Temple and Schur bounds for Cr₄ as a square

All 4 sites are Cr³⁺ (s = 3/2). H = Σ J Sᵢ·Sⱼ over 4 bonds (model values, cm⁻¹):
J = 6 on 1–2, 1–4, 2–3
J = 4 on 3–4
Bound E(S), the lowest energy of total spin S, and find the ground state's spin.

Bounds are rounded outwards (lower ones down, upper ones up), and the terms of Schur's sum are rounded up. Errors and differences come from the printed numbers.

With S(…) summing spins, H is H₀ = 6 S(1,3)·S(2,4) plus V = −2 S₃·S₄. If S(1,3) and S(2,4) have spins a and b, H₀ has Kambe's levels ε = −3 a(a+1) − 3 b(b+1) + 3 S(S+1). Also −2 S₃·S₄ ≥ −2×(3/2)×(3/2) = −4.5.

By Weyl, a sector's nth level is at least its nth ε − 4.5; ρ is this bound for n = 2. Its first Kambe state has ⟨H⟩ = η ≥ E, where each bond of V adds J × projection factors × the dot product of the groups it joins. V's squared elements w to other states follow from 6j symbols, and only nonzero ones are listed. Temple gives E ≥ η − Σw/(ρ − η) if η < ρ. The Schur complement gives E ≥ L if L < ρ and Σ w/(ε − 4.5 − L) ≤ η − L.

S = 0, 4 multiplets: (a, b) = (3, 3) at ε = −72, (2, 2) at −36, (1, 1) at −12, (0, 0) at 0.
  η = −72 − 2×(1/2)×(1/2)×(−12) = −66, and ρ = −40.5.
  To (2, 2) at −36: w = 2²×63/80 = 3.15
  Temple: E ≥ −66 − 3.15/25.5 ≥ −66.1236.
  Schur: L = −66.123 works, as 3.15/25.623 ≤ 0.122937 ≤ 0.123.

S = 1, 9 multiplets: (a, b) = (3, 3) at ε = −66, (2, 3) at −48, (3, 2) at −48, (2, 2) at −30, …
  η = −66 − 2×(1/2)×(1/2)×(−11) = −60.5, and ρ = −52.5.
  To (2, 3) at −48: w = 2²×1/4 = 1
  To (3, 2) at −48: w = 2²×1/4 = 1
  To (2, 2) at −30: w = 2²×7/10 = 2.8
  Temple: E ≥ −60.5 − 4.8/8 ≥ −61.1000.
  Schur: L = −60.846 works, as 1/8.346 + 1/8.346 + 2.8/26.346 ≤ 0.11982 + 0.11982 + 0.10628 = 0.34592 ≤ 0.346.

Diagonalization certifies −66.095685 ≤ E(0) ≤ −66.095684. Errors from that upper end, relative to η − E ≈ −66 + 66.095684 = 0.095684, with Schur and Ritz keeping the lowest Kambe states exactly:
  Weyl: ≥ −76.5 (10874%)
  Temple: ≥ −66.1236 (29%)
  1 state: ≥ −66.123 (29%), ≤ −66 (100%)
  2 states: ≥ −66.095739 (0.057%), ≤ −66.09518 (0.53%)
  3 states: ≥ −66.095686 (<0.01%), ≤ −66.095682 (<0.01%)
With the true second level, about −33.344, in place of ρ, Temple's formula would give −66 − 3.15/32.656 ≈ −66.09646, an error of 0.81%.

For other spins Weyl gives E(2) ≥ −58.5 from (3, 3), E(3) ≥ −40.5 from (3, 3), E(4) ≥ −16.5 from (3, 3), and no less for the rest. So S = 0 is lowest, by between −60.846 + 66.095684 = 5.249684 and −60.5 + 66.095685 = 5.595685 cm⁻¹.